Moment hierarchy for the spin-1/2 Heisenberg model on the pendant-spin octahedral lattice, J = (1, 1)

Spins 1/2 sit on the infinite octahedral lattice with one extra site hanging from every site. Its 3D cell has six sites (A1 to A3, B1 to B3), and A2(−1,0,0) is A2 shifted by (−1,0,0) cells. Each cell's 15 bonds form two symmetry classes:
class 1, J₁ = 1: A1–A2, A1–A2(−1,0,0), A1–A2(0,0,1), A1–A2(−1,0,1), A1–A3, A1–A3(−1,0,0), A1–A3(0,1,0), A1–A3(−1,1,0), A2–A3, A2–A3(0,1,0), A2–A3(0,0,−1), A2–A3(0,1,−1) (making a connected net)
class 2, J₂ = 1: A1–B1, A2–B2, A3–B3 (to the pendant sites, making dimers)
H = Σ J Sᵢ·Sⱼ counts each bond once, with ħ = 1. Bound the ground-state energy per site, e.

Bounds and proved ranges are rounded outwards (lower ends down, upper ends up), and a tiny safety margin can shift even round values. Gaps and percentages come from the printed numbers.

Let c₁, c₂ be the means of ⟨S·S⟩ over each class. Then e = 2c₁ + 0.5 c₂. Squares give a first bound. Their four-spin terms cancel by S×S = iS, and an unbonded pair is given its extreme S·S.
Let S be A1's spin, and L₁ the sum over A2, A2(−1,0,0), A2(0,0,1), A2(−1,0,1), A3, A3(−1,0,0), A3(0,1,0), A3(−1,1,0) and L₂ the spin of B1. For U = −2.4 S − 0.2 L₁ − 0.5 L₂ + iS×(0.4 L₁ + L₂) and V = 1.2 + S·(0.4 L₁ + L₂),
  0 ≤ U†·U + V² = 5.76 + 3.52 S·L₁ + 7.6 S·L₂ + 0.16 L₁² + 0.8 L₁·L₂ + L₂².
On average S·L₁ = 8c₁, S·L₂ = c₂, L₁² ≤ 16 + 16c₁, L₁·L₂ ≤ 2 and L₂² = 0.75, so 30.72 c₁ + 7.6 c₂ ≥ −10.67.
Multiplying by 0.0651 gives e ≥ −0.69462 + R, with the remainder R = 0.00013 c₁ + 0.00524 c₂ (rounded away from zero). Since c₁ ≥ −3/4 and c₂ ≥ −3/4, R ≥ −0.00403. So e ≥ −0.6987.

Any state bounds e from above. These repeat a unit along the given cell vectors, perhaps with commuting or disjoint gates on top, so that interval arithmetic can evaluate them on the infinite lattice.
optimized unit | repeated by | e ≤
six unentangled spins | (1,0,0) (0,1,0) (0,0,1) | −0.375 + 10⁻⁶
six spins with 15 commuting gates exp(−iθSᶻSᶻ), one a bond, in local axes | (1,0,0) (0,1,0) (0,0,1) | −0.4820
one 12-site cluster | (1,1,0) (1,0,1) (0,1,1) | −0.4718
one 12-site cluster joined by two 4-site gates | (1,1,0) (1,0,1) (0,1,1) | −0.4871

The matrix ⟨P†Q⟩ over any list of operators is positive semidefinite in every state. A ground state averaged over symmetries keeps its energy, so entries can be equated under translations and 48 point operations, and many vanish or coincide by spin symmetries and time reversal. Optimizing over the remaining entries, or moments, is a semidefinite program, whose dual certificate is verified in interval arithmetic. Lists are centred on A1 and B1, with 1 included, and reach is the sum of an operator's sites' distances from the centre, in bonds. For example, with A1, A2, B1 as sites 0 to 2, the matrix's real part, summed over components, includes
P \ Q | S₀ | S₁ | S₂ | iS₀×S₁ | iS₀×S₂
S₀ | 3/4 | c₁ | c₂ | −c₁ | −c₂
S₁ | c₁ | 3/4 | ⟨S₁·S₂⟩ | c₁ | 0
S₂ | c₂ | ⟨S₁·S₂⟩ | 3/4 | 0 | c₂
iS₀×S₁ | −c₁ | c₁ | 0 | 3/8 − (1/2)c₁ | (1/2)⟨S₁·S₂⟩
iS₀×S₂ | −c₂ | 0 | c₂ | (1/2)⟨S₁·S₂⟩ | 3/8 − (1/2)c₂

rung | operators added (how many at each centre) | moments | e ≥ | relative gap to −0.4871 | uncertified c₁, c₂ | seconds
1 | Sᵢ to reach 1 (10+2) | 7 | −1.1251 | 131% | −0.38, −0.75 | <0.1
2 | Sᵢ to reach 2 (48+10) | 39 | −1.1251 | 131% | −0.38, −0.75 | <0.1
3 | Sᵢ·Sⱼ on bonds to reach 4 (105+17) | 164 | −0.7974 | 64% | −0.25, −0.59 | 0.3
4 | Sᵢ×Sⱼ on bonds to reach 2 (17+1) | 177 | −0.5882 | 21% | −0.17, −0.48 | 0.3
5 | rank-2 SᵢSⱼ on bonds to reach 4 (105+17) | 408 | −0.5882 | 21% | −0.17, −0.48 | 0.6
6 | products of spins two steps apart to reach 2 (198+24) | 1266 | −0.5701 | 17% | −0.16, −0.50 | 3
7 | three-spin products to reach 2 (144+0) | 1266 | −0.5652 | 16% | −0.16, −0.50 | 5
8 | Sᵢ·Sⱼ on bonds to reach 6 (359+105); Sᵢ×Sⱼ on bonds to reach 5 (255+65); rank-2 SᵢSⱼ on bonds to reach 6 (359+105) | 3900 | −0.5460 | 12% | −0.15, −0.49 | 93
Rank 2 is the symmetric traceless part of the tensor product, and pairs two steps apart get all three products. Three-spin products live on connected triples, as Sᵢ(Sⱼ·Sₖ) and Sᵢ·(Sⱼ×Sₖ). The levels of a two-arm star require c₁ + c₂ ≥ −1, but rungs 1 and 2 have −1.13 and −1.13. Rung 3 has −0.84.

Starting from rung 7's −0.5652, each group of operators is either dropped or extended by one shell, and the extensions' gains were used to choose rung 8:
operators | e ≥ if dropped | next reach (how many) | moments | e ≥ if extended
Sᵢ | −0.5657 | 3 (146+48) | 1794 | −0.5531
Sᵢ·Sⱼ on bonds | −0.5691 | 5 (255+65) | 1829 | −0.5637
Sᵢ×Sⱼ on bonds | −0.5654 | 3 (65+9) | 1266 | −0.5524
rank-2 SᵢSⱼ on bonds | −0.5652 | 5 (255+65) | 2941 | −0.5652
products of spins two steps apart | −0.5746 | 3 (486+24) | 2631 | −0.5602
three-spin products | −0.5701 | 3 (368+32) | 1641 | −0.5509
Dropping products of spins two steps apart costs most, 0.0094 or 12% of that rung's gap. Of the extensions that were run, that of three-spin products gains most, 0.0143 or 18% of that rung's gap. Adding Sᵢ·Sⱼ on bonds gained 0.3277 at first, but only 0.0039 of that is lost by dropping them now.

Rung 8 raises the −0.6987 worked out above to −0.5460, with a separate certificate that isn't printed. So −0.5460 ≤ e ≤ −0.4871, which is 0.1121 to 0.1710 below the unentangled state's −0.375. Minimizing and maximizing a mean under rung 7 and e ≤ −0.4871 bounds it too.
symmetry-averaged mean | rung 8, uncertified | best trial state | proved range
c₁ | −0.150 | −0.119 | −0.194 to −0.066
c₂ | −0.491 | −0.499 | −0.709 to −0.202
S·S on A1–A1(1,0,0) (2 steps) | 0.184 | not run | ≥ −0.088
S·S on A1–A1(0,1,0) (2 steps) | 0.060 | not run | ≥ −0.155
S·S on A1–B1(1,0,0) (3 steps) | −0.215 | not run | ≥ −0.525
S·S on A1–B1(0,1,0) (3 steps) | −0.064 | not run | ≥ −0.473

At other values of J₂, rung 7 and a state with commuting gates, its repeating unit and angles chosen afresh for each row, give these bounds, beside the rung's uncertified means:
J₂ | e ≥ | e ≤ | relative gap | c₁ | c₂ | S·S on A1–A1(1,0,0)
0.25 | −0.4141 | −0.3455 | 20% | −0.19 | −0.28 | 0.24
0.5 | −0.4548 | −0.3840 | 18% | −0.18 | −0.37 | 0.24
0.75 | −0.5059 | −0.4295 | 18% | −0.17 | −0.44 | 0.24
1.25 | −0.6312 | −0.5415 | 17% | −0.14 | −0.55 | 0.20
1.5 | −0.7027 | −0.6078 | 16% | −0.13 | −0.59 | 0.19
2 | −0.8580 | −0.7612 | 13% | −0.11 | −0.65 | 0.15